Temple's bound by hand for the lowest Pᵉ level of charges −1, −1, +2 with masses 2, 1, ∞

Particles 1, 2 and 3 have charges −1, −1, +2 and masses 2, 1, ∞, and move in continuous space. With ħ = 1,
H = p₁²/4 + p₂²/2 − 2/r₁ − 2/r₂ + 1/r₁₂,
where r₁ and r₂ are measured from particle 3.
The Pᵉ sector has L = 1 and even parity. It has no s orbitals, so its continuum starts at E∞ = −1, the 2p energy of the pair (1, 3). Enclose its lowest level E₁ with a single exponential, relative to the binding energy B = E∞ − E₁.

Bounds are rounded outwards (lower ones down, upper ones up). Gaps and the final percentages come from the printed numbers.

The next level. Removing the positive term 1/r₁₂ lowers the first levels to −1.5 (2p2p), −11/9 (2p3p), −1.125 (2p4p) and −1.08 (2p5p). On 2p2p, 2p3p and 2p4p, r₁₂ has the matrix D ≈ [2.8344, −0.81193, −0.33024; −0.81193, 6.4055, −1.8367; −0.33024, −1.8367, 11.589], and by Cauchy–Schwarz 1/r₁₂ is at least the operator that is D⁻¹ on them and 0 elsewhere (Bazley's projection). Adding D⁻¹ to their energies gives [−1.130017, 0.052297, 0.018831; 0.052297, −1.051282, 0.028582; 0.018831, 0.028582, −1.033645], with eigenvalues −1.15625, −1.06356 and −0.99513. 2p5p and the higher states stay put, so, rounding down, E₂ ≥ −1.08. With no level in between, (H − E₁)(H + 1.08) ≥ 0, which is Temple's E₁ ≥ ⟨H⟩ − σ²/(−1.08 − ⟨H⟩) for a state with ⟨H⟩ < −1.08 and variance σ².

An uncorrelated function. Take φ = A exp(−2r₁ − 0.35r₂), with wⱼ = xⱼ + iyⱼ, A = w₁z₂ − z₁w₂ and θᵢ the angle at particle i:
Hφ/φ = −1.06125 − 1.3/r₂ + 1/r₁₂.
Here ⟨1/r₂⟩ = 0.175 and ⟨1/r₁₂⟩ ≈ 0.170207, so ⟨H⟩ ≈ −1.061250 − 0.227500 + 0.170207 = −1.118543, which rounds up to −1.11854. Also ⟨1/r₁₂²⟩ ≈ 0.0378991, ⟨1/r₂²⟩ = 49/1200 and ⟨1/(r₂r₁₂)⟩ ≈ 0.0384719. The covariances of 1/r₂ and 1/r₁₂ are
[0.010208, 0.0086857; 0.0086857, 0.0089287].
Weighted by the coefficients in Hφ/φ, the diagonal gives 0.017252 + 0.008929 and the cross terms −0.022583, so σ² ≈ 0.003598. Subtracting 0.003598/0.03854 gives −1.2119 ≤ E₁ ≤ −1.11854.

A correlated function. Take φ = A exp(−2r₁ − 0.7r₂ + 0.1r₁₂):
Hφ/φ = −1.2525 − 0.6/r₂ + 0.7/r₁₂ + 0.1 cos θ₁ + 0.07 cos θ₂.
Here ⟨1/r₂⟩ ≈ 0.303539, ⟨1/r₁₂⟩ ≈ 0.275228, ⟨cos θ₁⟩ ≈ 0.325228 and ⟨cos θ₂⟩ ≈ 0.929223, so ⟨H⟩ ≈ −1.2525000 − 0.1821234 + 0.1926596 + 0.0325228 + 0.0650456 = −1.1443954, which rounds up to −1.14439. The covariances of 1/r₂, 1/r₁₂, cos θ₁ and cos θ₂ are
[0.0315463, 0.0207529, 0.0207529, −0.0125146; 0.0207529, 0.0209380, −0.00323407, −0.00924020; 0.0207529, −0.00323407, 0.178992, −0.00924020; −0.0125146, −0.00924020, −0.00924020, 0.0131744].
Weighted by the coefficients in Hφ/φ, the diagonal gives 0.0113567 + 0.0102596 + 0.0017899 + 0.0000646 and the cross terms −0.0203592, so σ² ≈ 0.003112. Subtracting 0.003112/0.06439 gives −1.1928 ≤ E₁ ≤ −1.14439.

For scale, a separate calculation with 126 Hylleraas terms gives −1.1463499 ≤ E₁ ≤ −1.1463444, whose upper end gives B ≈ 0.146. These are several choices of exp(−αr₁ − βr₂ + γr₁₂), some tuned on a coarse grid:
choice | α, β, γ | E₁ ≤ | σ² | E₁ ≥ | gap/B
hydrogenic | 2, 1, 0 | −1.0761 | 0.0462 | none, as ⟨H⟩ > −1.08 | –
tuned for ⟨H⟩ at γ = 0 | 1.95, 0.6, 0 | −1.14125 | 0.008178 | −1.2748 | 0.91
tuned for Temple at γ = 0 | 2, 0.35, 0 | −1.11854 | 0.003598 | −1.2119 | 0.64
tuned for ⟨H⟩ | 2, 0.7, 0.1 | −1.14439 | 0.003112 | −1.1928 | 0.33
tuned for Temple | 2, 0.7, 0.1 | −1.14439 | 0.003112 | −1.1928 | 0.33
exact cusps | 2, 1, 1/3 | −1.1270 | 0.01677 | −1.484 | 2.4

One more term, ψ = (1 + t f) A exp(−2r₁ − 0.7r₂ + 0.1r₁₂), with t chosen for the lower bound:
f | t | E₁ ≤ | σ² | E₁ ≥ | gap/B
r₁r₂ cos θ₃ | 0.006 | −1.1445 | 0.00291 | −1.1897 | 0.31
(r₁ − r₂)² | 0.0025 | −1.144482 | 0.00298023 | −1.1908 | 0.32
r₂² | 0.014 | −1.1410 | 0.00277 | −1.1865 | 0.31
(r₁₂ − r₂) | 0.018 | −1.1443 | 0.003007 | −1.1911 | 0.32
The table leaves out f = r₁₂, r₁₂², r₁r₂, r₁ and r₂, each of which removes under 3% of the lower bound's error. For f = r₂², in Lehmann's form, E₁ ≥ −1.08 + ‖(H + 1.08)ψ‖²/⟨ψ|H + 1.08|ψ⟩ ≈ −1.08 − (0.007258 + 0.2322t + 3.810t²)/(0.06440 + 2.732t + 15.82t²), which at t = 0.014 is at least −1.1865.

Measured from −1.1463444, that function's upper bound is 3.7% of B higher and its lower bound 28% lower, against 240% without repulsion. Bazley's small matrix itself gives E₁ ≥ −1.1563, which is 6.8% lower, and so beats every Temple bound from these one- and two-term functions.